Closed-form bounds for a C₂₀H₁₄ hydrocarbon with four hexagons in the Hubbard model

The molecule is C₂₀H₁₄, with the SMILES C=CC1=C2C=CC=C3C(=C)C=CC(=C23)C2=CC=CC=C12. Its 20 carbons, numbered in that order, have one π orbital each, and the 23 bonds are 1–2–…–10, 11–12–13–14, 15–16–17–18–19–20, 3–20, 4–14, 8–14, 9–11, 13–15 and 15–20. The Hamiltonian is H = −t Σ hᵢⱼ + U Σ nᵢ↑nᵢ↓, where hᵢⱼ = Σσ (c†ᵢσ cⱼσ + h.c.) hops along a bond. Here t = 1 and U = 6, so energies are in units of t.

We bracket E₀, the lowest energy of this finite lattice model with 20 π electrons, from the bond graph and its spectrum. Working figures are rounded, while bounds come from interval arithmetic.

Bounds are rounded outwards (lower ones down, upper ones up), and working figures to the nearest. Gaps and percentages come from the printed bounds, and a percentage after “at least” is rounded down.

The graph is bipartite, with the 10 atoms 1, 3, 5, 7, 9, 12, 14, 15, 17 and 19 on one sublattice and 10 on the other, so by Lieb's theorem the ground state has spin 0. Its adjacency matrix A has no zero eigenvalues, and the eigenvalues are ±x, where y = x² solves y¹⁰ − 23y⁹ + 219y⁸ − … + 16 = 0. So x = 2.57028, 2.13152, 1.88489, 1.55628, 1.48165, 1 (three times), 0.79737 and 0.21067. Dropping the repulsion gives E₀ ≥ −2Σx ≥ −27.266.

At half filling the repulsion equals 3Σ(nᵢ − 1)². Give each atom all of its repulsion and half of each hop. Its d neighbours act as one orbital with hopping √d/2, so that star's lowest energy is 1.5 − √(2.25 + d). With two of degree 1, 10 of degree 2 and eight of degree 3, E₀ ≥ −2×0.3028 − 10×0.5616 − 8×0.7913 = −12.5520.

Langer and Mattis's bound splits H − 30 by spin, into two copies of Tσ + 1.5Σsᵢ(nᵢσ − ½), where Tσ is one spin's hopping and sᵢ = 2nᵢ,−σ − 1 = ±1 is conserved. With s the diagonal matrix of those signs, each is at least −½tr√(A² + 2.25 − 1.5(As + sA)). Changing sign on one sublattice reverses only the last term, so by concavity it can be dropped:
E₀ ≥ 30 − tr√(A² + 2.25) ≈ 30 − 2(2.97596 + 2.60641 + 2.40890 + 2.16148 + 2.10838 + 3×1.80278 + 1.69876 + 1.51472) = −11.76590, and the certified bound is E₀ ≥ −11.766.

Counting closed walks avoids the eigenvalues. From tr A² = 46, Jensen's inequality gives E₀ ≥ 30 − 20√(23/10 + 2.25) ≥ −12.662. The graph has 23 bonds, 34 two-bond paths, 52 three-bond paths, eight three-armed stars and four 6-cycles, so tr A⁴ = 2×23 + 4×34 = 182 and tr A⁶ = 2×23 + 12×34 + 6×52 + 12×8 + 12×4 = 910. The Gauss rule with these moments of y = x² has nodes at the roots of 127y² − 819y + 728, 1.0647 and 5.3842, with weights 14.2802 and 5.7198. It can only overestimate √(y + 2.25), whose fourth derivative is negative, so E₀ ≥ −11.803, which recovers 96% of the 0.896 that Jensen lost.

For upper bounds, let the two spins fill the negative levels of −A with opposite staggered potentials ±Δ. At Δ = 2.6, with ω = √(x² + Δ²), each eigenvalue ±x contributes −x²/ω to the hopping energy and Δ/ω to the total staggered moment.

x | eigenvalues | ω | x²/ω | Δ/ω
2.57028 | 2 | 3.65600 | 1.80699 | 0.71116
2.13152 | 2 | 3.36205 | 1.35137 | 0.77334
1.88489 | 2 | 3.21136 | 1.10633 | 0.80963
1.55628 | 2 | 3.03018 | 0.79929 | 0.85803
1.48165 | 2 | 2.99254 | 0.73359 | 0.86883
1.00000 | 6 | 2.78568 | 0.35898 | 0.93334
0.79737 | 2 | 2.71952 | 0.23379 | 0.95605
0.21067 | 2 | 2.60852 | 0.01701 | 0.99673

The hopping energy is −14.25062, and the moment per atom is m = 0.877379. Each atom's double occupancy is (1 − mᵢ²)/4, and uneven moments only lower the total, so this spin-density wave's repulsion is at most 30(1 − m²) ≈ 6.90618, and E₀ ≤ −7.344. A self-consistent unrestricted determinant reaches −7.371, with |n↑ − n↓| = 0.95 (10), 0.94 (1), 0.89 (2, 5, 6, 7, 11, 12, 16, 17, 18, 19), 0.85 (3, 14) and 0.84 (4, 8, 9, 13, 15, 20) on the atoms in brackets.

A product of singlets puts the six-electron ground state on the hexagons {4, 5, 6, 7, 8, 14} and {15, 16, 17, 18, 19, 20} (at most −2.6485 each) and the two-electron one on 2–3, 9–11 and 12–13 (3 − √13 = −0.6056 each), and leaves one electron on each of atoms 1 and 10. The other eight bonds average to zero, so E₀ ≤ −7.113.

With the unrestricted determinant, −11.766 ≤ E₀ ≤ −7.371, a gap of 60% of that state's binding energy from separate atoms. A matrix-product state of bond dimension 200 reaches −9.321, so at least 44% of that gap is on the upper side. Redoing the closed-form constructions at other U, with Δ retuned (to 0, the free determinant, for U ≤ 1), gives:

U | E₀ ≥ | ≤ spin-density wave | ≤ product of singlets | gap to the best of these
0.5 | −24.943 | −24.765 | −19.847 | 0.72%
1 | −22.928 | −22.265 | −17.886 | 3.0%
2 | −19.589 | −17.301 | −14.527 | 13%
4 | −14.855 | −10.516 | −9.822 | 41%
8 | −9.647 | −5.608 | −5.512 | 72%
16 | −5.441 | −2.856 | −2.859 | 90%